The best shape of cluster for the extended Hubbard model on the honeycomb bilayer at n = 1

Spin-½ electrons move on an infinite two-dimensional lattice with sites A, B, C and D in each cell. Each cell's bonds, with the far end's cell offset in brackets, are of two types:
  α: A–B, C–D, B–A(1,0), D–C(1,0), B–A(0,1), D–C(0,1), with t = 1, V = 1
  β (between the layers): A–C, B–D, with t = 0.5, V = 0.5
Each site has four bonds.

  H = Σ_bonds [−t T_ij + V q_i q_j] + Σ_sites (U/2) q_i²,

with T_ij = Σ_σ (c†_iσ c_jσ + h.c.) and q_i = n_i − 1. Here U = 6. There is n = 1 electron per site, and e is the ground-state energy per site.

Which of these clusters of six sites gives the highest lower bound on e? Sites are named by position, so B10 is site B of cell (1,0).
  (a) A01 B01 C01 B10 D10 A11
  (b) A00 B00 D00 A01 B01 A10
  (c) A00 B00 D00 A01 B01 C10
  (d) A01 B01 A10 B10 A11 C11
  (e) A01 B01 D01 D10 A11 C11
  (f) A01 B01 D01 B10 A11 C11
  (g) A00 B00 C00 D00 A01 A10
  (h) A00 B00 C00 D00 A01 C10
  (i) A00 B00 C00 D00 A01 C01

Bounds are rounded outwards (lower ones down, upper ones up). Gaps come from the printed numbers.

Averaging a ground state over the lattice's symmetries keeps its energy and gives equivalent terms equal means. All sites are equivalent. So if a cluster operator h has the same total coefficient, for each type of term, as one cell of H, then 4e = ⟨h⟩, which is at least the lowest level λ of h over all sectors of particle number and Sᶻ. Particle–hole symmetry makes a chemical potential unnecessary. A cluster's means refer to the lowest state of h, or to a mixture if there are several. A cell has six α bonds and two β bonds, so with the sites numbered as listed, equal weights are:
cluster | bonds | shape | weight of a bond (α, β) | of a site
(a) | α 12 26 46, β 13 45 | path | 2, 1 | 2/3
(b) | α 12 24 26 45, β 23 | tree | 3/2, 2 | 2/3
(c) | α 12 24 36 45, β 23 | tree | 3/2, 2 | 2/3
(d) | α 12 25 34 45, β 56 | tree | 3/2, 2 | 2/3
(e) | α 12 25 36 46, β 23 56 | 4-ring, two dangling sites | 3/2, 1 | 2/3
(f) | α 12 25 36 45, β 23 56 | 4-ring, two dangling sites | 3/2, 1 | 2/3
(g) | α 12 25 26 34, β 13 24 | 4-ring, two dangling sites | 3/2, 1 | 2/3
(h) | α 12 25 34 46, β 13 24 | 4-ring, two dangling sites | 3/2, 1 | 2/3
(i) | α 12 25 34 46, β 13 24 56 | two 4-rings | 3/2, 2/3 | 2/3

Upper bounds come from trial states. Uncorrelated sites, filled at random so as to minimize just the on-site terms, have energy 0. A Hartree–Fock state (local spins up to 0.39, hardly any net spin) gives e ≤ −0.5819. Separate strips holding 7/8 of the bonds, in matrix-product states of bond dimension 120, give e ≤ −0.5544. A gap is the distance from a lower bound to −0.5819, relative to the energy 0.5819 gained over the uncorrelated sites.

N lists the particle numbers in one optimal mixture, with uncertified probabilities.
cluster | equal weights | optimized weights | gap | N | seconds
(a) | −1.7974 | −1.4240 | 145% | 6 | 0.3
(b) | −1.4156 | −0.9334 | 60% | 4 (0.03), 5 (0.01), 6 (0.92), 7 (0.01), 8 (0.03) | 0.6
(c) | −1.6985 | −1.2842 | 121% | 5 (0.091), 6 (0.814), 7 (0.095) | 0.8
(d) | −1.5746 | −1.2447 | 114% | 6 | 0.5
(e) | −1.4551 | −1.2953 | 123% | 6 | 0.3
(f) | −1.6637 | −1.2615 | 117% | 4 (0.024), 6 (0.952), 8 (0.024) | 0.4
(g) | −1.4249 | −0.9386 | 61% | 4 (0.033), 6 (0.930), 8 (0.033), others (0.004) | 1
(h) | −1.4774 | −1.3085 | 125% | 6 | 0.4
(i) | −1.4782 | −1.3084 | 125% | 6 | 0.3

Cluster (b) is best either way. More bonds do not settle it: (i) has 7, against 5 in (b). Reweighting helps (g) most, by 0.4863.

The weights of (a) round to
  h = −3.47(T_12 + T_46)/2 − 2.53 T_26 − (T_13 + T_45)/2 + 3.54(q_1² + q_4²)/2 + 8.23(q_2² + q_6²)/2 + 0.23(q_3² + q_5²)/2 + 3.6(q_1 q_2 + q_4 q_6)/2 + 2.4 q_2 q_6 + (q_1 q_3 + q_4 q_5)/2.
With 0, 1, 2, … electrons the lowest levels are about 19.00, 7.74, 0.32, −2.96, −5.21, −5.49, −5.696, −5.49, −5.21, −2.96, 0.32, 7.74, 19.00. The proved minimum gives e ≥ −5.6958/4 ≥ −1.4240.

The weights of (g) round to
  h = −2.02 T_12 − 3.97(T_25 + T_26)/2 − 0.01 T_34 − 0.03 T_13 − 0.97 T_24 + 0.32 q_1² + 11.12 q_2² − 0.01 q_3² + 0.01 q_4² + 0.56(q_5² + q_6²)/2 + 1.92 q_1 q_2 + 4.08(q_2 q_5 + q_2 q_6)/2 − 0.01 q_1 q_3 + 1.01 q_2 q_4.
The levels are about 19.00, 0.10, −3.751, −3.745, −3.754, −3.753, −3.758, −3.753, −3.754, −3.745, −3.751, 0.10, 19.00. The proved minimum gives e ≥ −3.7580/4 = −0.9395. A separate certificate, not shown, has less rounded coefficients, and its own minimum over all particle numbers gives −0.9386.

For (b), h is the sum over rows of the coefficient times the average of the operators.
operators | equal share | mean at equal shares (uncertified) | optimized coefficient, rounded
T_ij on α bonds, total −6:
  T_12, T_26 | 1/2 | 1.16 | −3.8
  T_24 | 1/4 | 0.65 | −2.11
  T_45 | 1/4 | 1.75 | −0.09
q_i², total 12:
  q_1², q_6² | 1/3 | 0.20 | 0.44
  q_2² | 1/6 | 0.40 | 10.56
  q_3² | 1/6 | 0.07 | 0.03
  q_4² | 1/6 | 0.35 | 1.01
  q_5² | 1/6 | 0.31 | −0.04
q_i q_j on α bonds, total 6:
  q_1 q_2, q_2 q_6 | 1/2 | −0.15 | 4.01
  q_2 q_4 | 1/4 | −0.08 | 1.87
  q_4 q_5 | 1/4 | −0.29 | 0.12
The terms that leave no choice add −T_23 + q_2 q_3.
The levels are about 19.00, 0.76, −3.38, −3.714, −3.733, −3.738, −3.733, −3.738, −3.733, −3.714, −3.38, 0.76, 19.00. The proved minimum gives e ≥ −3.7385/4 ≥ −0.9347. A separate certificate with less rounded coefficients gives −0.9334. Equal weights let ⟨T_45⟩ exceed ⟨T_24⟩ by 1.10, and the optimum brings both to about 0.93.

The gap 0.3515 of (b) splits among the terms of H by the difference of their uncertified means:
term | coefficient per site | mean in the bound | in the best trial state | part of the gap
T_ij on α bonds | −1.5 | 0.9350 | 0.6680 | 0.4005
T_ij on β bonds | −0.25 | 0.4682 | 0.2389 | 0.0573
q_i² | 3 | 0.2367 | 0.1884 | −0.1449
q_i q_j on α bonds | 1.5 | −0.0779 | −0.0558 | 0.0332
q_i q_j on β bonds | 0.25 | −0.0282 | −0.0071 | 0.0053
These approximate parts add up to 0.3514.

Two shapes can share H, each adding its own λ. Pairing (b) with (a), (c), (d), (e), (f), (g), (h) or (i) gains nothing at this precision.

Result: −0.9334 ≤ e ≤ −0.5819, a gap of 60%. The lower bound comes from the separate certificate for cluster (b).

With U and V tripled, the optimized bounds become (a) −0.6434, (b) −0.3414, (c) −0.5305, (d) −0.5032, (e) −0.5672, (f) −0.5170, (g) −0.3487, (h) −0.5673 and (i) −0.5671, so the lead is unchanged.